Quantum Max Cut on a polyhedron of 9 quadrilaterals, with weights

On 11 qubits, hᵢⱼ = (1 − SWAPᵢⱼ)/2 projects on a singlet. Bound the top eigenvalue λ of Σ w hᵢⱼ over the 18 edges:
w = 3 on 1–8, 8–9
w = 2 on 2–3, 4–5, 4–7, 5–6, 5–10, 6–7, 6–11, 10–11
w = 1 on 1–2, 1–4, 2–9, 3–4, 3–10, 7–8, 8–11, 9–10

Bounds are rounded outwards (lower ones down, upper ones up). Percentages come from the printed bounds, and the share of λ that the matching achieves is rounded down.

Any state's score bounds λ from below. A maximum cut, {1,3,5,7,9,11} | {2,4,6,8,10}, takes every edge, and scores 30/2 as a product state. Singlets on the matching 2–3, 4–7, 5–10, 6–11, 8–9 leave 1/4 on the other edges, and score 11 + 19/4 = 15.75.

From above, a star of d edges has Σh ≤ (d+1)/2, so the positive parts of 2⟨h⟩ − 1 form a fractional matching. Its dual, yᵢ + yⱼ ≥ w with y = 3 on {8}, 2 on {4,6,10} and 1 on {2,3} (0 elsewhere), gives λ ≤ (30 + 11)/2 = 20.5.

Squares of Hermitian operators are nonnegative, and expand by h² = h and {hᵢⱼ, hᵢₖ} = (hᵢⱼ + hᵢₖ − hⱼₖ)/2. Images are under (1 9)(4 10)(7 11).
  (9 − 3(h₁,₂ + h₂,₉) − 7h₂,₃)² = 81 − 30(h₁,₂ + h₂,₉) − 56h₂,₃ − 10.5(h₁,₃ + h₃,₉) − 4.5h₁,₉, weight 10
  (4 − (h₁,₄ + h₃,₄) − 2(h₄,₅ + h₄,₇))² = 16 − 4.5(h₁,₄ + h₃,₄) − 8(h₄,₅ + h₄,₇) − 0.5h₁,₃ − (h₁,₅ + h₁,₇ + h₃,₅ + h₃,₇) − 2h₅,₇, weight 26, 2 images
  (9 − 2(h₁,₄ + h₃,₄) − 5(h₄,₅ + h₄,₇))² = 81 − 20(h₁,₄ + h₃,₄) − 42.5(h₄,₅ + h₄,₇) − 2h₁,₃ − 5(h₁,₅ + h₁,₇ + h₃,₅ + h₃,₇) − 12.5h₅,₇, weight 9, 2 images
  (2 − (h₅,₆ + h₆,₇ + h₆,₁₁))² = 4 − 2(h₅,₆ + h₆,₇ + h₆,₁₁) − 0.5(h₅,₇ + h₅,₁₁ + h₇,₁₁), weight 296
  (4 − 2(h₁,₈ + h₈,₉) − (h₇,₈ + h₈,₁₁))² = 16 − 8(h₁,₈ + h₈,₉) − 4.5(h₇,₈ + h₈,₁₁) − (h₁,₇ + h₁,₁₁ + h₇,₉ + h₉,₁₁) − 2h₁,₉ − 0.5h₇,₁₁, weight 13
  (7 − 4(h₁,₈ + h₈,₉) − (h₇,₈ + h₈,₁₁))² = 49 − 28(h₁,₈ + h₈,₉) − 8.5(h₇,₈ + h₈,₁₁) − 2(h₁,₇ + h₁,₁₁ + h₇,₉ + h₉,₁₁) − 8h₁,₉ − 0.5h₇,₁₁, weight 28
The weighted sum is ≥ 0, with constant 10×81 + 2×26×16 + 2×9×81 + 296×4 + 13×16 + 28×49 = 5864. Dropping non-edges, each coefficient of −h should reach 296w:
  1–2, 2–9: 10×30 = 300
  1–4, 9–10: 26×4.5 + 9×20 = 297
  1–8, 8–9: 13×8 + 28×28 = 888
  2–3: 10×56 = 560, short by 32
  3–4, 3–10: 26×4.5 + 9×20 = 297
  4–5, 5–10: 26×8 + 9×42.5 = 590.5, short by 1.5 each
  4–7, 10–11: 26×8 + 9×42.5 = 590.5, short by 1.5 each
  5–6: 296×2 = 592
  6–7, 6–11: 296×2 = 592
  7–8, 8–11: 13×4.5 + 28×8.5 = 296.5
Since h ≤ 1, λ ≤ (5864 + 38)/296 < 19.9392.

Diagonalization certifies 19.19940 ≤ λ ≤ 19.19941. Measured from the lower end, the stars are 6.8% off and these squares 3.9%. At level k of a hierarchy, a semidefinite program finds the best sum of squares of degree-k polynomials in Paulis or swaps:
  Pauli level 1 (34 moments): λ ≤ 30.0001, 56% off
  swap level 1 (556 moments, 0.2 s): λ ≤ 19.3241, 0.65% off
  Pauli level 2 (556 moments, 0.5 s): λ ≤ 19.2680, 0.36% off
  swap level 1 plus products of two edges (2642 moments, 15 s): λ ≤ 19.19958, <0.001% off

Uncertified ⟨h⟩ at swap level 1 (in brackets, the top eigenstate), for one edge of each symmetry class: 0.54 (0.53) on 1–2, 0.51 (0.50) on 1–4, 0.72 (0.72) on 1–8, 0.82 (0.82) on 2–3, 0.49 (0.48) on 3–4, 0.65 (0.64) on 4–5, 0.72 (0.72) on 4–7, 0.64 (0.65) on 5–6, 0.66 (0.65) on 6–7, 0.44 (0.44) on 7–8.

Total spin 11/2 scores 0. For each lower total spin S, the top eigenvalue, and its bound from swap level 1 with ⟨hS²⟩ = S(S+1)⟨h⟩ imposed:
  S = 9/2, irrep [10,1], dimension 11 − 1 = 10: 5.918; bound 5.920
  S = 7/2, irrep [9,2], dimension 55 − 11 = 44: 11.041; bound 11.261
  S = 5/2, irrep [8,3], dimension 165 − 55 = 110: 14.781; bound 15.199
  S = 3/2, irrep [7,4], dimension 330 − 165 = 165: 17.475; bound 17.855
  S = 1/2, irrep [6,5], dimension 462 − 330 = 132: 19.199; bound 19.310
Only S = 1/2 has a bound reaching λ.

By the printed squares alone, the matching achieves 15.75/19.9392 ≥ 78.9% of λ.